The Hartree–Fock weight in OF⁻, from energy moments

OF⁻ has a bond of 1.52 Å, with z pointing from O to F. Ĥ is the Coulomb Hamiltonian of 10 electrons (8 more are frozen) in 8 orbitals: 1π⁴ 5σ² 2π⁴ of Hartree–Fock (RHF) in aug-cc-pVDZ, and the span of their 3 most occupied MP2 natural virtuals. Its rounded integrals define a finite-basis problem, not the continuum one. Energies are in mEh, with totals counted from E(RHF) = −174.180 Eh. The Fock levels are 1π −355 (85% on F), 5σ −311 (69% on F), 2π −172 (85% on O), 6σ 664 (70% on O) and 3π 1255. Percentages are uncertified weights of orbitals on atoms and, below, of vectors in excitations i → a of the RHF determinant (only the largest are listed).

ψ is the lowest of 326 ¹A₁ states (in C₂v), with energy E₀. Bound w = |⟨Φ|ψ⟩|², for the RHF determinant Φ, from its Lanczos coefficients a_k (diagonal) and b_k, which encode its energy moments, and a sharp floor under the second level. Bounds are rounded outwards. Widths are taken from the printed bounds; other table entries, intermediate steps and diagnostics use unrounded values.

As exceptions, (V/D)², the share of the variance and the share of the slack come from the printed numbers.

The second ¹A₁ level (70% 2π² → 6σ²), rounded down, is β = 523. A verified Cholesky factorization of Ĥ − β plus a rank-one term proves that only ψ lies below it (this step needs the whole matrix, and is not timed below). So w is Φ's whole weight below 523. These are the heaviest excitations in ψ, each with the norm V and mean energy D of its part of ĤΦ, and the first-order weight (V/D)² (all uncertified):
excitation | coupling V | energy D | (V/D)² | weight in ψ
5σ² → 6σ² | 214 | 1263 | 0.029 | 0.019
5σ 2π → 6σ 3π | 255 | 1978 | 0.017 | 0.011
2π² → 3π² | 198 | 2494 | 0.0063 | 0.0048
1π² → 3π² | 176 | 2836 | 0.0039 | 0.0032
1π 5σ → 6σ 3π | 159 | 2275 | 0.0049 | 0.0030

Their V² make up 99% of the variance, b₁² = 457.11². With a₁ = 0, Cantelli's inequality gives w ≥ 523²/(523² + 457.11²) ≈ 0.566. Next, a₂ = 2529.50, so the Ritz values are 1264.75 ∓ √(1264.75² + 457.11²) = −80.07 and 2609.57. As E₀ is below the first, averaging (Ĥ − 2609.57)² in Φ gives w ≤ (457.11² + 2609.57²)/2689.64² ≈ 0.971 (Gauss). For the other side, the pivots of the Lanczos matrix minus β start from d₁ = −523, with d₂ = 2529.50 − 523 + 457.11²/523 = 2406.0. Closing the chain with a* = β + b₂²/d₂ = 523 + 1104.45²/2406.0 = 1030.0 makes β an eigenvalue, with the levels −130, 523 and 3166.4 (Gauss–Radau) and the lowest eigenvector (1, −0.2843, 0.2707). No spectrum with these moments has less weight below β (Chebyshev–Markov–Stieltjes), so w ≥ 1/(1 + 0.2843² + 0.2707²) ≈ 0.866.

Repeating this for 10 steps (0.5 ms to find a_k and b_k), the lowest levels also enclose E₀ (Lehmann, Ritz). The last column uses the uncertified w = 0.95289:
k | a_k | b_k | d_k | a* | E₀ ≥ | E₀ ≤ | w ≥ | w ≤ | width/(1 − w)
1 | 0 | 457 | −523 | 123 | −399.6 | 0 | 0.566 | 1 | 9.2
2 | 2529 | 1104 | 2406 | 1030 | −130.0 | −80.0 | 0.866 | 0.971 | 2.2
3 | 4485 | 2163 | 3455 | 1877 | −100.5 | −88.8 | 0.930 | 0.962 | 0.68
4 | 5076 | 2820 | 3199 | 3010 | −95.6 | −91.3 | 0.944 | 0.958 | 0.30
5 | 6092 | 2599 | 3082 | 2715 | −94.0 | −92.4 | 0.9493 | 0.9552 | 0.13
6 | 6213 | 2386 | 3497 | 2151 | −93.30 | −92.83 | 0.9519 | 0.9541 | 0.047
7 | 4176 | 2057 | 2025 | 2613 | −93.16 | −92.99 | 0.95260 | 0.95347 | 0.018
8 | 4160 | 1758 | 1547 | 2520 | −93.118 | −93.065 | 0.95279 | 0.95312 | 0.0070
9 | 4219 | 1975 | 1698 | 2821 | −93.108 | −93.090 | 0.95285 | 0.95298 | 0.0028
10 | 4291 | 1623 | 1470 | 2316 | −93.1045 | −93.0994 | 0.952871 | 0.952912 | 0.00087

At k = 3, 72% of the slack is in the lower bound, whose spectrum puts 0.041 at 523. The true second level has no weight, and the heaviest excited levels have 0.0051 at 1812 (44% 5σ 2π → 6σ 3π), 0.0059 at 2404 (33% 2π² → 3π²) and 0.0059 at 2640 (41% 1π² → 3π²), uncertified. Lowering β to 215 or 30 would leave w ≥ 0.864 or 0.582. Knowing E₀ = −93.10 would give Eckart's w ≥ 523/616.10 ≈ 0.848, and Gordon's w ≤ 1/(1 + (93.10/457.11)²) ≈ 0.961, and then [0.940, 0.956] at k = 2, [0.9498, 0.9540] at k = 3 and [0.9517, 0.9534] at k = 4.

Varying O–F, with new orbitals each time:
O–F | b₁ | a₂ | b₂ | β | w ≥ (Cantelli) | w at k = 2 | w later | heaviest excitation
1.30 Å | 441 | 2456 | 798 | 775 | 0.755 | [0.935, 0.971] | [0.9618, 0.9643] at k = 4 | 1.2% 5σ² → 6σ²
1.52 Å | 457 | 2529 | 1104 | 523 | 0.566 | [0.866, 0.971] | [0.9519, 0.9541] at k = 6 | 1.9% 5σ² → 6σ²
1.80 Å | 482 | 2659 | 1154 | 428 | 0.441 | [0.825, 0.971] | [0.9472, 0.9507] at k = 6 | 2.0% 5σ² → 6σ²
2.10 Å | 501 | 2744 | 1076 | 439 | 0.434 | [0.843, 0.970] | [0.9530, 0.9572] at k = 5 | 1.6% 2π 5σ → 6σ 3π
2.40 Å | 517 | 2825 | 1023 | 553 | 0.533 | [0.884, 0.970] | [0.9575, 0.9623] at k = 4 | 1.6% 2π 5σ → 6σ 3π

So w is lower at 1.80 Å than at any other value shown.